Is there a gap in a qubit chain with the moves 001 ↔ 010 and 101 ↔ 110?

Each site of an infinite chain has the states |0⟩, |1⟩, and H = Σhᵢ, where hᵢ acts on 3 consecutive sites as P₁ + 2P₂ + (1/2)P₃, with orthogonal projectors on
P₁: |001⟩ − 2|010⟩
P₂: 2|101⟩ + |110⟩
P₃: |011⟩
Bound Δ, the infimum of the positive spectrum over all finite defects and domain walls between zero-energy states.

All bounds are rounded outwards (lower ones down, upper ones up). The percentage width comes from the printed bounds, as does the percentage after “at least”, which is rounded down.

The moves conserve the count N(1). Up to period 3, the repeating patterns on which no term acts are 0 and 1.

Upper bounds. H maps a finite defect in such patterns only to other shapes and positions of it, and any positive level among these is at least Δ (z is the Bloch phase per step, tried at ±1). A search of hundreds of defects for low levels gave these examples:
- …111 0 111… only hops, in steps of 1. On it 10H = 25 + 8z + 8z⁻¹. At z = −1 this is 9/10.
- …000 1 000… only hops, in steps of 1. On it 5H = 5 − 2z − 2z⁻¹. At z = 1 this is 1/5.
- …111 01100001 000… reaches more than 1000 shapes. Keeping 3, 10, 40, 200, 1000 of them, always adding the narrowest neighbour (widths up to 8, 8, 8, 9, 11), and minimizing ⟨H²⟩/⟨H⟩, which ignores zero modes, gives Δ ≤ 1.44, 0.169, 0.1195, 0.1194, 0.1194.

On 4 sites, h₁+h₂ splits the strings on which it acts into connected classes:
0001 0010 0100: [[1,−2,0], [−2,5,−2], [0,−2,4]]/5, eigenvalues 0, 3/5, 7/5
0011 0101 0110: [[7,−4,0], [−4,24,8], [0,8,9]]/10, characteristic polynomial 100x³ − 400x² + 367x − 92, eigenvalues 0.433, 0.757, 2.81
0111: 1/2
1001 1010 1100: [[1,−2,0], [−2,12,4], [0,4,2]]/5, characteristic polynomial x(25x² − 75x + 18), eigenvalues 0, (15 − 3√17)/10, (15 + 3√17)/10
1011 1101 1110: [[21,8,0], [8,20,8], [0,8,4]]/10, characteristic polynomial 50x³ − 225x² + 228x − 4, eigenvalues 0.0179, 1.50, 2.98

On 5 sites, h₁+h₂+h₃ has these classes:
00001 00010 00100 01000: [[1,−2,0,0], [−2,5,−2,0], [0,−2,5,−2], [0,0,−2,4]]/5, characteristic polynomial x(x − 1)(25x² − 50x + 17), eigenvalues 0, (5 − 2√2)/5, 1, (5 + 2√2)/5
00011 00101 00110 01001 01010 01100: [[7,−4,0,0,0,0], [−4,26,8,−4,0,0], [0,8,11,0,−4,0], [0,−4,0,10,−4,0], [0,0,−4,−4,32,8], [0,0,0,0,8,9]]/10, eigenvalues 0.478, 0.579, 0.818, 0.992, …
00111 01011 01101 01110: [[7,−4,0,0], [−4,29,8,0], [0,8,25,8], [0,0,8,9]]/10, characteristic polynomial (2x − 1)(200x³ − 1300x² + 2366x − 1043), eigenvalues 1/2, 0.649, 2.20, 3.65
01111: 1/2
10001 10010 10100 11000: [[1,−2,0,0], [−2,5,−2,0], [0,−2,12,4], [0,0,4,2]]/5, characteristic polynomial x(25x³ − 100x² + 89x − 10), eigenvalues 0, 0.131, 1.10, 2.76
10011 10101 10110 11001 11010 11100: [[7,−4,0,0,0,0], [−4,40,8,8,0,0], [0,8,25,0,8,0], [0,8,0,6,−4,0], [0,0,8,−4,28,8], [0,0,0,0,8,4]]/10, eigenvalues 0.0905, 0.377, 0.680, 1.79, …
10111 11011 11101 11110: [[21,8,0,0], [8,25,8,0], [0,8,20,8], [0,0,8,4]]/10, characteristic polynomial 100x⁴ − 700x³ + 1517x² − 1020x + 20, eigenvalues 0.0202, 1.28, 2.23, 3.47

Lower bounds. Let εₘ be the least nonzero level of m consecutive terms with open ends. Terms more than 2 apart commute, so their products are ≥ 0, and ‖h‖ ≤ 2. Squaring the block and adding its translates, as Knabe did, then gives Δ ≥ (mεₘ − 2² × 2)/(m − 2), which no length below makes positive. More flexibly, a semidefinite program makes Σᵢⱼhᵢhⱼ/(m − |i − j|) − γΣhᵢ/m + Y⊗1 − 1⊗Y ≥ 0 on the block, where Y acts on the excited states of m − 1 terms, within each class of strings that they connect. Over all translates Y cancels and only distant products are missing, so H² ≥ γH and Δ ≥ γ.
m | largest matrix | εₘ ≥ | in the class of | unknowns in Y | γ | seconds
3 | 6 | 0.0202 | 10111 | 19 | fails (≈ −0.69) | 0.03
4 | 10 | 0.0205 | 101111 | 75 | 0.0430 | 0.07
5 | 20 | 0.0205 | 1011111 | 271 | 0.103 | 0.1
6 | 35 | 0.0205 | 10111111 | 973 | 0.1137 | 0.5
7 | 70 | 0.0205 | 101111111 | 3543 | 0.1168 | 13
8 | 126 | 0.0205 | 1011111111 | – | not run | 0.09
9 | 252 | 0.0205 | 10111111111 | – | not run | 0.2

What mattered at m = 6. Each version of that inequality is limited by a worst block state (uncertified), whose products at distance 0, 1, … add up to about the best γ, in units of its energy. With Y = 0 it has ≈0, <1, 2, 55, 12, 31% of its energy on successive terms, whereas Y forces equal shares.
version | % of its energy in the leading parts of h | products by distance | γ
Y = 0 | P₂: 89, P₁: 7, P₃: 4 | 1.869, −0.601, −1.932, 0.133, 0.006, 0.0003 | none
no products beyond distance 2 | P₁: 53, P₂: 42, P₃: 5 | 1.388, −1.098, −0.294 | none
full | P₁: 52, P₂: 43, P₃: 5 | 1.405, −1.220, −0.146, 0.071, 0.004, 0.0003 | 0.1137

So 0.1168 ≤ Δ ≤ 0.1194, a width of 2.2% of the upper bound. The level ε₉ ≤ 0.0206, with ≈0, ≈0, ≈0, ≈0, <1, 1, 4, 33, 62% of its energy on successive terms, lies at least 82% below Δ: the ends put it inside the bulk gap.